Bazley's bounds for two anyons with statistics parameter 2/5 in a trap, with van der Waals repulsion

Two anyons in a plane gain the phase exp(iπα), α = 2/5, on exchange, and their wavefunction vanishes at contact. They have H = ½(p₁² + p₂² + r₁² + r₂²) + V in oscillator units, with V = 5/r⁶ at distance r. E is the lowest level with relative angular momentum α and an unexcited centre of mass.

Bounds are rounded outwards (lower ones down, upper ones up). Gaps come from the printed numbers.

Write the state as f(r) times the free r^(2/5) exp(−r²/4). On f, H = 12/5 + K + V, and means ⟨…⟩ have the weight r^(9/5) exp(−r²/2). Here Krᵏ = k rᵏ − k(k + 4/5) rᵏ⁻², so Kr² = −28/5 + 2r². ⟨Krᵏ⟩ = 0 gives ⟨r²⟩ = 14/5, ⟨r⁴⟩ = 336/25, ⟨r⁶⟩ = 11424/125, ⟨r⁸⟩ = 502656/625 and ⟨r¹⁰⟩ = 27143424/3125.

K has eigenfunctions f₀ = 1 and f₁ = 1 − (5/14)r², at 0 and 2, and ⟨f₁²⟩ = ⟨1 − (5/7)r² + (25/196)r⁴⟩ = 1 − 2 + 12/7 = 5/7. If P projects on the first n, Schwarz's inequality gives Bazley's V ≥ P(PV⁻¹P)⁻¹P. K plus this smaller operator is an n × n matrix with all other levels untouched, so its levels are lower bounds. V⁻¹ = r⁶/5 needs
⟨f₀|r⁶|f₀⟩ = ⟨r⁶⟩ = 11424/125
⟨f₀|r⁶|f₁⟩ = ⟨r⁶ − (5/14)r⁸⟩ = 11424/125 − 35904/125 = −4896/25
⟨f₁|r⁶|f₁⟩ = ⟨r⁶ − (5/7)r⁸ + (25/196)r¹⁰⟩ = 11424/125 − 71808/125 + 969408/875 = 109344/175.
Normalized, V⁻¹ ≈ [[18.28, −46.34], [−46.34, 175.0]], which is inverted before rounding.
n = 1 gives the level 5/(11424/125) ≈ 0.055 < 2, so E − 12/5 ≥ 0.054.
For n = 2, inverting and adding K gives [[0.167, 0.044], [0.044, 2.017]], with lowest eigenvalue 1.092 − √(0.925² + 0.044²) ≈ 0.166 < 4, so E − 12/5 ≥ 0.165.

Against the weight's r^(9/5), ⟨r⁻⁶⟩ diverges, so first-order theory gives no upper bound. Here are the bounds on E − 12/5, with gaps relative to V's shift of this level, about 0.957.
n | lower | below the final upper bound
1 | 0.054 | 94%
2 | 0.165 | 83%
4 | 0.493 | 49%
8 | 0.884 | 7.7%
16 | 0.939 | 1.9%
32 | 0.9496 | 0.81%
The last step divides the gap by 1.9/0.81 ≈ 2.3. Inner projections and Rayleigh–Ritz on 24 powers of r, odd ones included and the trial ones starting at r² (0.25 s), give 0.95707 ≤ E − 12/5 ≤ 0.95731. Altogether 3.35707 ≤ E ≤ 3.35731.